A particle in a polyomino of 16 squares with four partitions

A · · · ·
B C D · ·
E F G · ·
H I J K ·
L M N O P

A to P are unit squares. Walls of zero thickness stand between B and C, between D and G, between H and I and between J and N. Bound the lowest eigenvalue λ of the continuum −∇² in the lettered region, with ψ = 0 on its walls. How is the kinetic energy shared between the directions?

Bounds, including the ranges in percent, are rounded outwards (lower ones down, upper ones up). Gaps and those ranges come from the printed bounds.

Enlarging the region lowers λ, so the enclosing 5×5 box gives λ ≥ π²(1/25 + 1/25) ≥ 0.7895. Rounding it into a disc of the same area 16 also lowers it (Faber–Krahn), so λ ≥ 2.4048²π/16 ≥ 1.135. Along a wall-to-wall chord of length ℓ, the kinetic energy is at least π²/ℓ² per unit probability. Summed over the axis-parallel chords through a point, 1/ℓ² is 1/25 + 1/25 = 2/25 in L; 1/25 + 1/16 = 41/400 in M; 1/25 + 1/9 = 34/225 in E; 1/16 + 1/9 = 25/144 in F and I; 1/25 + 1/4 = 29/100 in O; 1/16 + 1/4 = 5/16 in C; and no less in A, B, D, G, H, J, K, N and P. So λ ≥ 2π²/25 ≥ 0.7895.

The inscribed 2×2 rectangle FGIJ gives λ ≤ π²/2 ≤ 4.935. A better trial state mixes the normalized ground states of four rectangles, each extended by zero: u₁ on FGIJ (2×2, level 4.935), u₂ on CFIM (1×4, level 10.49), u₃ on EFG (3×1, level 10.97) and u₄ on IJK (3×1, level 10.97). Where they overlap, (∫uᵢuⱼ, ∫∇uᵢ·∇uⱼ) is (0.509, 1.58) for u₁u₂; (0.486, 1.74) for u₁u₃ and u₁u₄; (0.415, 0.712) for u₂u₃; (0.207, 0.356) for u₂u₄. These are rounded to the safe side, and ψ = 10u₁ + 2u₂ + u₃ + u₄ has ∫ψ² ≥ 148.288 and ∫|∇ψ|² ≤ 694.472, so λ ≤ 4.684.

Hersch's method gives each shared edge its own number p, and adds p∫ψ² over that edge to the energy on one side and −p∫ψ² on the other, which changes nothing in total. Each square then separates into intervals with these Robin coefficients at their ends (∞ at walls), and λ is at least the lowest square's level. The table gives each interval's two coefficients and its ground state, with rounded constants and coordinates measured within the square, and adds up the exact levels, each rounded down.

square | x ends: ground state | y ends: ground state | level ≥
A | (∞, ∞): sin(πx) | (−2.6, ∞): sinh(2.57(1−y)) | 9.86 − 6.61 = 3.25
B | (∞, ∞): sin(πx) | (−2.5, 2.6): sinh(2.50(1−y) + 2.0) | 9.86 − 6.25 = 3.61
C | (∞, 2.6): sin(2.40x) | (−1.7, ∞): sinh(1.55(1−y)) | 5.74 − 2.42 = 3.32
D | (−2.6, ∞): sinh(2.57(1−x)) | (∞, ∞): sin(πy) | −6.61 + 9.86 = 3.25
E | (∞, −1.1): sinh(0.553x) | (2.4, 2.5): cos(1.85y − 0.91) | −0.31 + 3.41 = 3.10
F | (1.1, 0.5): cos(1.16x − 0.76) | (0.6, 1.7): cos(1.33y − 0.42) | 1.35 + 1.77 = 3.12
G | (−0.5, ∞): sin(1.17(1−x)) | (−0.3, ∞): sin(1.35(1−y)) | 1.35 + 1.82 = 3.17
H | (∞, ∞): sin(πx) | (−1.7, −2.4): cosh(2.55y − 0.80) | 9.86 − 6.51 = 3.35
I | (∞, 0.5): sin(1.84x) | (0.9, −0.6): sinh(0.467y + 0.58) | 3.37 − 0.22 = 3.15
J | (−0.5, 1.3): sin(0.344(1−x) + 0.26) | (∞, 0.3): sin(1.74y) | 0.11 + 3.03 = 3.14
K | (−1.3, ∞): sinh(0.978(1−x)) | (1, ∞): sin(2.03(1−y)) | −0.96 + 4.11 = 3.15
L | (∞, −1.5): sinh(1.29x) | (∞, 1.7): sin(2.22y) | −1.66 + 4.94 = 3.28
M | (1.5, 2.4): cos(1.69x − 0.73) | (∞, −0.9): sin(0.542y) | 2.84 + 0.29 = 3.13
N | (−2.4, −1.9): cosh(2.59(1−x) − 0.94) | (∞, ∞): sin(πy) | −6.69 + 9.86 = 3.17
O | (1.9, 2.6): cos(1.79x − 0.82) | (∞, −1): y | 3.18
P | (−2.6, ∞): sinh(2.57(1−x)) | (∞, ∞): sin(πy) | −6.61 + 9.86 = 3.25

Hence λ ≥ 3.10, set by E. Subdividing tightens this. Each row below uses the optimal p on its grid for the lower bound, and Rayleigh–Ritz with piecewise biquadratic functions for the upper one. Graded parts grow as 1:3:5:… from both ends.

parts per side | numbers p | functions | lower | upper | gap/upper | time
1 | 18 | 35 | 3.15 | 4.04 | 22% | 6 ms
2 equal | 100 | 199 | 3.38 | 3.94 | 14% | 20 ms
4 equal | 456 | 911 | 3.57 | 3.88 | 8.0% | 40 ms
8 equal | 1936 | 3871 | 3.69 | 3.85 | 4.2% | 0.1 s
8 graded | 1936 | 3871 | 3.755 | 3.821 | 1.7% | 0.1 s
16 graded | 7968 | 15935 | 3.793 | 3.815 | 0.58% | 0.8 s

The certificate's 3.10 closes 73% of the gap between Faber–Krahn's 1.135 and the upper bound 3.815.

Let T be the ground state's kinetic energy along the x axis. Multiplying that term by t is the same as dividing lengths along the axis by √t, and the new level is at most 3.815 + (t − 1)T.

t | lower | upper | hence
0.25 | 1.936 | 1.956 | T ≤ 2.51
0.64 | 3.026 | 3.055 | T ≤ 2.20
0.81 | 3.399 | 3.430 | T ≤ 2.19
1.21 | 4.178 | 4.215 | T ≥ 1.72
1.44 | 4.588 | 4.628 | T ≥ 1.75
4 | 8.421 | 8.487 | T ≥ 1.53

With 3.793 ≤ λ ≤ 3.815, T is 45% to 58% of λ along x (the best trial state has 51.4%).